The order of the levels of a Navarro–Frenk–White halo

In the continuum in three dimensions, H = −½∇² + V(r) (ħ = 1, unit mass), with V(r) = −10 ln(1 + r)/r. A level's label starts with its number of radial nodes plus one. In what order do the lowest levels come, and how short a proof does each step have?

Bounds are rounded outwards (lower ones down, upper ones up), and each staircase's heights away from the curve that it bounds, sometimes with an extra margin. Gaps between levels come from the printed numbers.

At a fixed energy ε, w = √r times the radial function obeys w″ = Qw in the variable ln r, with Q = (ℓ + ½)² + 2r²(V − ε). By Sturm's theorem its zeros count the sector's levels below ε, and raising Q can only remove zeros. So a staircase above Q can prove that one level is below ε, and a staircase below Q that the next is above. The table lists consecutive levels from a validated integration, with the running number of states, not counting spin. It then gives the gap to the next level, between the middles of their intervals and relative to the lower one's binding energy, a separating ε, and the fewest steps found for the two staircases, with at most 60 each and round radii.

level | E between | states | gap | ε | steps
1s | −6.126 and −6.125 | 1 | 18% | −5.3 | 5 + 4
1p | −4.996 and −4.995 | 4 | 9.7% | −4.8 | 11 + 10
2s | −4.511 and −4.510 | 5 | 6.4% | −4.31 | 18 + 11
1d | −4.221 and −4.220 | 10 | 7.2% | −4.1 | 12 + 11
2p | −3.916 and −3.915 | 13 | 6.9% | −3.73 | 14 + 8
1f | −3.6471 and −3.6470 | 20 | 1.0% | – | none found
3s | −3.6092 and −3.6091 | 21 | 4.7% | −3.52 | 43 + 20
2d | −3.440 and −3.439 | 26 | 6.1% | −3.33 | 18 + 24
3p | −3.229 and −3.228 | 29 | – | – | –

Two of these pairs of staircases are written out below. On a step of height ±k², let a be k times its length in ln r. Then y = w′/w becomes k(y + k tanh a)/(k + y tanh a) for +k², and k(y − k tan a)/(k + y tan a) for −k². A finite first step starts w at y = k, and the last step adds a zero if it's entered with y < −k. A wall is an infinitely high step, which starts w at zero or ends the count. Each row gives the radius where a step ends, its height (proved in interval arithmetic), a, the new y and the zeros so far. The proof itself uses unrounded a and y.

For 1d < −4.1, Q = 6.25 + 8.2r² − 20r ln(1 + r), and a staircase above Q must give at least one zero:
r | height | a | y | zeros
0.77 | 6.26 | – | 2.502 | 0
1.05 | 2.32 | 0.4724 | 1.841 | 0
1.25 | 0.22 | 0.08178 | 1.424 | 0
1.45 | −1.21 | 0.1633 | 1.024 | 0
1.65 | −2.49 | 0.2039 | 0.6152 | 0
1.9 | −3.58 | 0.2669 | 0.08981 | 0
2.7 | −4.6 | 0.7537 | −1.850 | 0
3.1 | −2.42 | 0.2149 | −2.958 | 0
3.5 | 1.42 | 0.1446 | −4.330 | 0
4.1 | 10.5 | 0.5127 | −7.586 | 0
5.4 | 44.89 | 1.845 | 15.73 | 1
∞ | wall | – | – | 1

For 2p > −4.1, Q = 2.25 + 8.2r² − 20r ln(1 + r), and a staircase below Q must give at most one zero:
r | height | a | y | zeros
0.4 | 0.87 | – | 0.9327 | 0
0.58 | −0.3 | 0.2035 | 0.6065 | 0
0.74 | −1.46 | 0.2944 | 0.2085 | 0
0.91 | −2.74 | 0.3423 | −0.3650 | 0
1.1 | −4.16 | 0.3868 | −1.290 | 0
1.35 | −5.88 | 0.4966 | −3.658 | 0
3.1 | −9.3 | 2.535 | −0.8419 | 1
3.5 | −6.43 | 0.3077 | −1.842 | 1
4 | −2.59 | 0.2149 | −2.924 | 1
4.7 | 4.69 | 0.3492 | −4.019 | 1
∞ | 19.78 | – | k ≈ 4.447 | 1

For 2p < −3.73, Q = 2.25 + 7.46r² − 20r ln(1 + r), and a staircase above Q must give at least two zeros:
r | height | a | y | zeros
0.41 | 2.3 | – | 1.517 | 0
0.6 | 0.7 | 0.3186 | 1.138 | 0
0.78 | −0.7 | 0.2195 | 0.7301 | 0
0.94 | −2.2 | 0.2768 | 0.2709 | 0
1.1 | −3.6 | 0.2982 | −0.2992 | 0
1.35 | −5 | 0.4579 | −1.500 | 0
2.3 | −7.2 | 1.430 | 6.945 | 1
3.2 | −13.2 | 1.200 | −0.4049 | 1
3.6 | −10.9 | 0.3889 | −1.851 | 1
4 | −7.1 | 0.2807 | −3.275 | 1
4.5 | −0.1 | 0.03725 | −5.352 | 1
5.2 | 14.3 | 0.5467 | −11.75 | 1
6.9 | 72.2 | 2.404 | 9.407 | 2
∞ | wall | – | – | 2

For 1f > −3.73, Q = 12.25 + 7.46r² − 20r ln(1 + r), and a staircase below Q must give no zeros:
r | height | a | y | zeros
1.25 | 3.63 | – | 1.905 | 0
1.6 | 0.77 | 0.2166 | 1.430 | 0
1.9 | −1.28 | 0.1944 | 0.9667 | 0
2.2 | −2.83 | 0.2466 | 0.4745 | 0
3.6 | −4.04 | 0.9899 | −1.903 | 0
4.2 | −0.95 | 0.1502 | −2.911 | 0
5 | 5.35 | 0.4033 | −3.907 | 0
∞ | 19.57 | – | k ≈ 4.424 | 0